Weighted clusters for the spin-1/2 Heisenberg model on the frustrated bilayer breathing kagome lattice, J = (0.2, 0.8, 0.4, 1, 0.8)

Spins 1/2 sit on the infinite frustrated bilayer breathing kagome lattice. Its 2D cell has six sites (A1 to A6), and A4(0,−1) is A4 shifted by (0,−1) cells. Each cell's 27 bonds form five symmetry classes:
class 1, J₁ = 0.2: A1–A4, A1–A5, A2–A3, A2–A6, A3–A6, A4–A5 (in a layer, making triangles)
class 2, J₂ = 0.8: A1–A4(0,−1), A1–A5(1,−1), A2–A3(0,−1), A2–A6(1,−1), A3–A6(1,0), A4–A5(1,0) (in a layer, making triangles)
class 3, J₃ = 0.4: A1–A2, A3–A4, A5–A6 (rungs, making dimers)
class 4, J₄ = 1: A1–A3, A1–A6, A2–A4, A2–A5, A3–A5, A4–A6 (diagonals between the layers, making hexagons)
class 5, J₅ = 0.8: A1–A3(0,−1), A1–A6(1,−1), A2–A4(0,−1), A2–A5(1,−1), A3–A5(1,0), A4–A6(1,0) (diagonals between the layers, making hexagons)
H = Σ J Sᵢ·Sⱼ counts each bond once, with ħ = 1. Bound the ground-state energy per site, e.

Bounds are rounded outwards (lower ones down, upper ones up). Gaps and percentages come from the printed numbers.

Let c₁, c₂, c₃, c₄, c₅ be the means of ⟨S·S⟩ over each class. Then e = 0.2 c₁ + 0.8 c₂ + 0.2 c₃ + c₄ + 0.8 c₅. Adding angular momenta shows −c₁ ≥ −1/4 on a bond, 2c₂ + 2c₄ ≥ −3/2 on a four-arm star (A1, A3, A6, A4(0,−1), A5(1,−1)), c₂ + 2c₅ ≥ −3/4 on a triangle (A1, A3(0,−1), A6(1,−1)), c₁ + 2c₄ ≥ −3/4 on a triangle (A1, A3, A6) and 4c₂ + 2c₃ + 4c₅ ≥ −3/2 on a 5-site simplex (A1, A2, A3(0,−1), A4(0,−1), A6(1,−1)). Multiplying by 0.2, 0.1, 0.2, 0.4 and 0.1 and summing gives e ≥ −0.8000.

Any state bounds e from above. These repeat a unit along the given cell vectors, perhaps with commuting or disjoint gates on top, so that interval arithmetic can evaluate them on the infinite lattice.
optimized unit | repeated by | e ≤
six unentangled spins | (1,0) (0,1) | −0.3 + 10⁻⁶
six spins with 27 commuting gates exp(−iθSᶻSᶻ), one a bond, in local axes | (1,0) (0,1) | −0.4159
one 16-site and one 8-site cluster | (2,−2) (1,1) | −0.4103
one 16-site and one 8-site cluster joined by six 4-site gates | (2,0) (0,2) | −0.4467

For Anderson's cluster bound, spread one cell's total couplings, 1.2 for c₁, 4.8 for c₂, 1.2 for c₃, 6 for c₄ and 4.8 for c₅, over the matching terms in a cluster, to make an operator W. Averaged over its symmetry copies, ⟨W⟩ = 6e in the ground state, so e ≥ λ/6 for its lowest eigenvalue λ. The weights can be tuned, and other terms added with weights that cancel over equivalent places, since neither changes that average. These are six of 49 clusters tried with tuned weights, each the best trade-off of bound and simplicity in its size range, except III, picked as a weaker contrast:
I, A1 with five of its nine neighbours: A1, A2, A4(0,−1), A5(1,−1), A4, A5
II, A1 with seven of its nine neighbours: A1, A2, A4(0,−1), A5(1,−1), A3(0,−1), A6(1,−1), A4, A5
III, a tetrahedron with four of its ten neighbours: A1, A2, A3(0,−1), A4(0,−1), A5, A6, A5(0,−1), A6(0,−1)
IV, a tetrahedron with two of its ten neighbours and four further sites: A1, A2, A3, A4, A5, A6, A3(−1,0), A4(−1,0), A1(−1,1), A2(−1,1)
V, a tetrahedron with nine of its ten neighbours: A1, A2, A3(0,−1), A4(0,−1), A5(1,−1), A6(1,−1), A5, A6, A3, A4, A5(0,−1), A6(0,−1), A1(0,−1)
VI, a tetrahedron with its ten neighbours: A1, A2, A3(0,−1), A4(0,−1), A5(1,−1), A6(1,−1), A5, A6, A5(0,−1), A6(0,−1), A3, A4, A1(0,−1), A2(0,−1)

The table has certified lower bounds on e, with the number of free weights in brackets. The gap is from a row's best bound to the best trial state's energy, relative to that energy's magnitude, 0.4467.
cluster | sites | bonds by class | equal weights | tuned weights | added pair terms | added four-site terms | gap | seconds
I | 6 | 3+3+1+2+2 | −0.8247 | −0.7109 (2) | none free | none free | 59% | <0.1
II | 8 | 3+6+3+2+6 | −0.7667 | −0.5746 (7) | none free | −0.5712 (24) | 28% | 0.2
III | 8 | 4+2+4+4+2 | −1.0538 | −1.0538 (1) | none free | none free | 136% | 0.3
IV | 10 | 6+6+5+6+6 | −0.7001 | −0.5481 (6) | none free | −0.5383 (24) | 21% | 0.5
V | 13 | 10+6+6+10+6 | −0.6446 | −0.5403 (33) | −0.5392 (63) | not run | 21% | 11
VI | 14 | 12+6+7+12+6 | −0.6460 | −0.5356 (9) | −0.5356 (13) | not run | 20% | 2
On VI, tuned weights close 55% of the gap from −0.6460 and added pair terms none. The 6 sites of I beat the 8 of III by 0.3429.

Number the sites of VI from 1 to 14. Each row's terms share its weight evenly.
for | terms | equal weight | mean in a ground state of that W | tuned weight
c₁ | 1–7, 2–8, 3–10, 4–9 | 0.4 | 0.060 | 0.14
c₁ | 1–12, 2–11, 3–14, 4–13 | 0.4 | 0.060 | 0.14
c₁ | 7–12, 8–11, 9–13, 10–14 | 0.4 | 0.094 | 0.92
c₂ | 1–4, 2–3 | 1.6 | −0.237 | 2.13
c₂ | 1–5, 2–6, 3–6, 4–5 | 3.2 | −0.244 | 2.67
c₃ | 1–2, 3–4 | 12/35 | 0.225 | 1.38
c₃ | 5–6 | 6/35 | 0.250 | 0.32
c₃ | 7–8, 9–10 | 12/35 | −0.106 | −0.25
c₃ | 11–12, 13–14 | 12/35 | −0.106 | −0.25
c₄ | 1–8, 2–7, 3–9, 4–10 | 2 | −0.060 | 2.57
c₄ | 1–11, 2–12, 3–13, 4–14 | 2 | −0.060 | 2.57
c₄ | 7–11, 8–12, 9–14, 10–13 | 2 | −0.725 | 0.86
c₅ | 1–3, 2–4 | 1.6 | −0.237 | 2.13
c₅ | 1–6, 2–5, 3–5, 4–6 | 3.2 | −0.244 | 2.67
Equal weights let c₄ be −0.725 on 7–11 but −0.060 on the equivalent 1–8. Tuning gives these two terms the weights 0.22 and 0.64, and both means become −0.358 in a mixture of the tuned W's lowest states. For total Sᶻ = 0, 1, 2, 3, 4, W's lowest levels are −3.2148, −3.2148, −3.2125, −3.1399, −2.5768, and no other sector goes below the least of them. With these rounded weights, interval Cholesky factorization proves W ≥ −3.2148, so e ≥ −0.5358. The table's −0.5356 comes from a separate certificate, with the weights tuned to seven decimals.

The best lower bound is the table's entry for VI with tuned weights, whose certificate isn't printed. So −0.5356 ≤ e ≤ −0.4467, which is 0.1467 to 0.2356 below the unentangled state's −0.3. Diagonalizing 18 sites with periods (1,1) (1,−2) gives an uncertified −0.5198.
uncertified mean | optimum of cluster VI | best trial state | difference × coefficient in e
c₁ | 0.0732 | 0.0033 | −0.0140
c₂ | −0.1138 | −0.1250 | −0.0090
c₃ | −0.0575 | 0.0730 | 0.0261
c₄ | −0.3567 | −0.2632 | 0.0935
c₅ | −0.1137 | −0.1235 | −0.0078
The last column adds up to 0.0888, which differs from cluster VI's gap of 0.0889 owing to rounding.

Retuning cluster V, without added terms, at other values of J₂ gives these bounds, beside some of its uncertified means:
J₂ | e ≥ | c₂
0.2 | −0.5999 | 0.19
0.4 | −0.5656 | 0.15
0.6 | −0.5422 | 0.08
1 | −0.5760 | −0.20
1.2 | −0.6180 | −0.22
1.6 | −0.7082 | −0.23
Used as a trial state at another J₂, the original ground state has energy e + (c₂)(J₂ − 0.8), which can't be below that row's bound. Since e ≤ −0.4467, J₂ = 1.6 gives c₂ ≥ (−0.7082 + 0.4467)/0.8 ≥ −0.327.